Quenched free energy of a disordered Blume–Capel chain

An infinite chain has spins σ = 0, ±1. A step adds a spin, with weight x^(1 + σσ′) for its bond, times u if it is ±1 or v if it is 0. Steps are independently of type A with (u, v) = (4, 1), B with (u, v) = (1, 4) or C with (u, v) = (1, 1), with probabilities 1/2, 1/4 and 1/4, and x = 2 throughout. Bound γ = lim ⟨ln Z⟩/N = −βf per step.

Bounds are rounded outwards (lower ones down, upper ones up), as are the least and greatest ratios below. Gaps come from the printed numbers.

The state is the last spin, ±1 or 0. From the old state (row) to the new (column), the transfer matrices are A = [20 2; 16 2], B = [5 8; 4 8] and C = [5 2; 4 2].

By Jensen, averaging Z itself bounds γ from above: (1/2)A + (1/4)B + (1/4)C = [25 7; 20 7]/2 has the characteristic polynomial 4λ² − 64λ + 35 and top eigenvalue (16 + √221)/2 ≈ 15.4330, so γ ≤ 2.7366. Multiplying each type's matrix by some c > 0 only adds ⟨ln c⟩ to γ, but can improve this annealed bound (Morita). Annealing shifts the types' frequencies to 0.699, 0.193 and 0.108, and c = (3, 5, 9) counters that. It gives [95 35; 76 35]/2, with eigenvalue (65 + 2√890)/2 ≈ 62.3329, and subtracting (1/2) ln 3 + (1/4) ln 5 + (1/4) ln 9 leaves γ ≤ 2.6316. Such weights on runs of 2 and 3 steps give 2.6308856 and 2.6308856. From below, ln Z is convex in the entries' logarithms, so each entry may be replaced by its geometric mean: [10 2.82843; 8 2.82843] has eigenvalue 12.3712, and γ ≥ 2.5153.

End the product of matrices with the column e = (4, 3), which doesn't change γ. A step M after the k steps W multiplies Z by a weighted mean of the ratios of WMe's components to We's, whatever came earlier. So the mean logarithms of the least and greatest ratio bound γ.
k = 0: Ae = (86, 70): 43/2 to 70/3; Be = (44, 40): 11 to 40/3; Ce = (26, 22): 13/2 to 22/3. So (1/2) ln(43/2) + (1/4) ln 11 + (1/4) ln(13/2) ≤ γ ≤ (1/2) ln(70/3) + (1/4) ln(40/3) + (1/4) ln(22/3), or 2.601 ≤ γ ≤ 2.721.
k = 1: AAe = (1860, 1516): 930/43 to 758/35; ABe = (960, 784): 480/43 to 56/5; ACe = (564, 460): 282/43 to 46/7; BAe = (990, 904): 45/2 to 113/5; BBe = (540, 496): 135/11 to 62/5; BCe = (306, 280): 153/22 to 7; CAe = (570, 484): 285/13 to 22; CBe = (300, 256): 150/13 to 128/11; CCe = (174, 148): 87/13 to 74/11. So 2.6298 ≤ γ ≤ 2.6338.
k = 2: AAAe = (40232, 32792): 21.630 to 21.631; AABe = (20768, 16928): 11.165 to 11.167; AACe = (12200, 9944): 610/93 to 6.560; ABAe = (21608, 17648): 22.508 to 1103/49; ABBe = (11792, 9632): 737/60 to 86/7; ABCe = (6680, 5456): 167/24 to 341/49; ACAe = (12368, 10088): 21.929 to 21.931; ACBe = (6512, 5312): 11.546 to 11.548; ACCe = (3776, 3080): 944/141 to 154/23; BAAe = (21428, 19568): 974/45 to 21.647; BABe = (11072, 10112): 11.183 to 11.186; BACe = (6500, 5936): 650/99 to 742/113; BBAe = (12182, 11192): 22.559 to 1399/62; BBBe = (6668, 6128): 12.348 to 383/31; BBCe = (3770, 3464): 377/54 to 433/62; BCAe = (6722, 6152): 21.967 to 769/35; BCBe = (3548, 3248): 11.594 to 58/5; BCCe = (2054, 1880): 6.712 to 47/7; CAAe = (12332, 10472): 21.635 to 238/11; CABe = (6368, 5408): 11.171 to 11.174; CACe = (3740, 3176): 374/57 to 794/121; CBAe = (6758, 5768): 22.526 to 721/32; CBBe = (3692, 3152): 923/75 to 197/16; CBCe = (2090, 1784): 209/30 to 223/32; CCAe = (3818, 3248): 1909/87 to 812/37; CCBe = (2012, 1712): 1006/87 to 428/37; CCCe = (1166, 992): 583/87 to 248/37. The unrounded ratios give 2.63085 ≤ γ ≤ 2.63099.

Gaps are relative to the plain annealed bound's excess over the last row's midpoint, 0.106.
k | sequences | γ ≥ | γ ≤ | gap | time
2 | 27 | 2.63085 | 2.63099 | 0.13% | <0.01 s
3 | 81 | 2.6308843 | 2.6308888 | 0.0042% | <0.01 s
4 | 243 | 2.63088547 | 2.63088562 | 0.00014% | <0.01 s
5 | 729 | 2.630885508 | 2.630885514 | 5.7×10⁻⁶% | <0.01 s

The periodic chain ABCA = [33968 3624; 27744 2960] grows at 2.6292 per step, below γ. Long pure stretches, with eigenvalues 11 + √113, (13 + √137)/2 and (7 + √41)/2, give 2.6411, above γ.